Weighted clusters for the SU(3) Heisenberg model on a modulated checkerboard lattice, J = (0.4, 1, 0.5)

SU(3) spins, each with three colours, sit on an infinite checkerboard lattice with a periodic pattern of couplings. Its 2D cell has two sites (A, B), and A(1,0) is A shifted by (1,0) cells. Each cell's six bonds form three symmetry classes:
class 1, J₁ = 0.4: A–A(1,0) (making chains)
class 2, J₂ = 1: A–B, A–B(−1,0), A–B(0,−1), A–B(−1,−1) (making a connected net)
class 3, J₃ = 0.5: B–B(0,1) (making chains)
H = Σ J Pᵢⱼ counts each bond once. Pᵢⱼ swaps two sites' colours. Bound the ground-state energy per site, e.

Bounds are rounded outwards (lower ones down, upper ones up), and a tiny safety margin can shift even round values. Unless stated otherwise, gaps and percentages come from the printed numbers.

Let p₁, p₂, p₃ be the means of ⟨P⟩ over each class. Then e = 0.2 p₁ + 2p₂ + 0.25 p₃. The contents of Young diagrams with at most three rows show 4p₂ ≥ −2 on a four-arm star (A, B, B(−1,0), B(0,−1), B(−1,−1)), 2p₁ + 4p₂ ≥ −2 on a six-arm star (A, B, A(1,0), A(−1,0), B(−1,0), B(0,−1), B(−1,−1)) and 4p₂ + 2p₃ ≥ −2 on a six-arm star (B, A, A(1,0), A(0,1), B(0,1), B(0,−1), A(1,1)). Multiplying by 0.275, 0.1 and 0.125 and summing gives e ≥ −1.0000.

Any state bounds e from above. These repeat a unit along the given cell vectors, perhaps with commuting or disjoint gates on top, so that interval arithmetic can evaluate them on the infinite lattice.
optimized unit | repeated by | e ≤
four unentangled spins | (1,0) (0,2) | 0.2 + 10⁻⁶
two 10-site clusters | (3,−1) (1,3) | −0.3255
two 9-site clusters joined by four 3-site and three 2-site gates | (3,0) (1,3) | −0.3770

For Anderson's cluster bound, spread one cell's total couplings, 0.4 for p₁, 4 for p₂ and 0.5 for p₃, over the matching terms in a cluster, to make an operator W. Averaged over its symmetry copies, ⟨W⟩ = 2e in the ground state, so e ≥ λ/2 for its lowest eigenvalue λ. The weights can be tuned, and other terms added with weights that cancel over equivalent places, since neither changes that average. These are five of 38 clusters tried with tuned weights, each the best trade-off of bound and simplicity in its size range, except IV, picked as a weaker contrast:
I, a class-2 square with two of its eight neighbours: A, B, A(0,1), B(−1,0), A(−1,0), B(−1,−1)
II, B with its six neighbours and one further site: B, A, A(1,0), B(0,−1), A(0,1), A(1,1), B(0,1), B(−1,0)
III, B with its six neighbours and two further sites: B, A, A(1,0), B(0,−1), A(0,1), A(1,1), B(0,1), B(−1,0), B(−1,−1)
IV, A with its six neighbours and two further sites: A, A(1,0), A(−1,0), B, B(−1,0), B(0,−1), B(−1,−1), A(0,1), A(0,−1)
V, B with its six neighbours and four further sites: B, A, A(1,0), B(0,−1), A(0,1), A(1,1), B(0,1), B(−1,0), B(−1,−1), A(−1,0), B(1,0)

The table has certified lower bounds on e, with the number of free weights in brackets. The gap is from a row's best bound to the best trial state's energy, relative to 1.1937, that state's depth below the infinite-temperature energy 49/60.
cluster | sites | bonds by class | equal weights | tuned weights | added pair terms | added three-site terms | gap | seconds
I | 6 | 1+7+1 | −1.1727 | −0.9251 (6) | none free | −0.9251 (10) | 46% | 0.3
II | 8 | 2+10+2 | −0.9577 | −0.7831 (4) | −0.7799 (6) | −0.7593 (15) | 32% | 0.9
III | 9 | 2+11+3 | −1.0666 | −0.7489 (13) | −0.7358 (24) | −0.6823 (72) | 26% | 4
IV | 9 | 2+12+2 | −0.9439 | −0.8219 (2) | none free | −0.7973 (4) | 35% | 0.7
V | 11 | 3+15+3 | −0.8853 | −0.7105 (18) | −0.6890 (38) | not run | 26% | 15
On III, tuned weights close 46% of the gap from −1.0666, added pair terms 1.9% and added three-site terms 7.8%. The 8 sites of II beat the 9 of IV by 0.038.

Number the sites of III from 1 to 9. Each row's terms share its weight evenly.
for | terms | equal weight | mean in a ground state of that W | tuned weight
p₁ | 2–3 | 0.2 | 0.548 | 0.273
p₁ | 5–6 | 0.2 | −0.881 | 0.127
p₂ | 1–2 | 4/11 | 0.204 | 0.823
p₂ | 1–3 | 4/11 | −0.916 | 0.481
p₂ | 1–5 | 4/11 | 0.108 | 0.562
p₂ | 1–6 | 4/11 | 0.047 | 0.468
p₂ | 2–4 | 4/11 | 0.158 | 0.365
p₂ | 2–8 | 4/11 | −0.893 | 0.279
p₂ | 2–9 | 4/11 | −0.969 | 0.265
p₂ | 3–4 | 4/11 | −0.969 | 0.234
p₂ | 5–7 | 4/11 | −0.865 | 0.211
p₂ | 5–8 | 4/11 | −0.158 | 0.127
p₂ | 6–7 | 4/11 | −0.917 | 0.185
p₃ | 1–4 | 1/6 | −0.911 | 0.279
p₃ | 1–7 | 1/6 | 0.675 | 0.255
p₃ | 8–9 | 1/6 | −0.884 | −0.034
Equal weights let p₂ be −0.969 on 3–4 but 0.204 on the equivalent 1–2. Tuning gives these two terms the weights 0.23 and 0.82, and both means become −0.393 in a mixture of the tuned W's lowest states. For the Young diagrams [3,3,3], [5,2,2], [4,3,2], [5,3,1], [4,4,1], W's lowest levels are −1.4978, −1.4976, −1.4974, −1.3029, −1.2780, and no other sector goes below the least of them. With these rounded weights, interval Cholesky factorization proves W ≥ −1.4979, so e ≥ −0.7490. The table's −0.7489 comes from a separate certificate, with the weights tuned to seven decimals.

That optimum still tells apart operators that the lattice makes equivalent. Added terms equalize the sets (a), (b) and (c) in turn, each the best of up to four tried, using six of the eleven further free weights.
set | added terms | mean just before its turn | weight
(a) | P on 2–7 | 0.464 | 0.0759
(a) | P on 3–7 | 0.184 | −0.0527
(a) | P on 4–5 | 0.369 | 0.0008
(a) | P on 4–6 | 0.185 | −0.0242
(a) | P on 5–9 | 0.204 | 0.0002
(b) | P on 2–5 | 0.508 | 0.0393
(b) | P on 3–6 | 0.250 | −0.0393
(c) | P on 2–6 | 0.373 | 0.0349
(c) | P on 3–5 | 0.207 | −0.0349
The 16 earlier weights are now 0.2993, 0.1007, 0.7967, 0.4977, 0.5223, 0.4635, 0.4131, 0.2989, 0.288, 0.2423, 0.1898, 0.1147, 0.173, 0.2988, 0.2152, −0.014. With this rounding, W ≥ −1.4765, so e ≥ −0.7383, a gain of 0.0107. With unrounded weights, the three steps bring 58.5%, 28.1% and 13.4% of the gain. The table's −0.7358 comes from a separate certificate, with all 24 free weights tuned to seven decimals.

The best lower bound is the table's entry for III with added three-site terms, whose certificate isn't printed. So −0.6823 ≤ e ≤ −0.3770, which is 0.5770 to 0.8823 below the unentangled state's 0.2. Diagonalizing 10 sites with periods (2,−1) (1,2) gives an uncertified −0.5199.
uncertified mean | optimum of cluster III | best trial state | difference × coefficient in e
p₁ | 0.0163 | 0.6895 | 0.1346
p₂ | −0.3581 | −0.2682 | 0.1798
p₃ | 0.1225 | 0.0860 | −0.0091
The last column adds up to 0.3053, which is cluster III's gap.

Retuning cluster III, without added terms, at other values of J₃ gives these bounds, beside its uncertified means:
J₃ | e ≥ | p₁ | p₂ | p₃
−0.1 | −0.9048 | −0.20 | −0.41 | 0.80
0.1 | −0.8294 | −0.20 | −0.41 | 0.69
0.3 | −0.7747 | −0.10 | −0.40 | 0.36
0.7 | −0.7323 | −0.02 | −0.39 | 0.13
0.9 | −0.7241 | 0.22 | −0.38 | 0.004
1.3 | −0.7539 | 0.70 | −0.36 | −0.27
Used as a trial state at another J₃, the original ground state has energy e + (0.5 p₃)(J₃ − 0.5), which can't be below that row's bound. Since e ≤ −0.3770, J₃ = 1.3 gives p₃ ≥ (−0.7539 + 0.3770)/0.4 ≥ −0.943.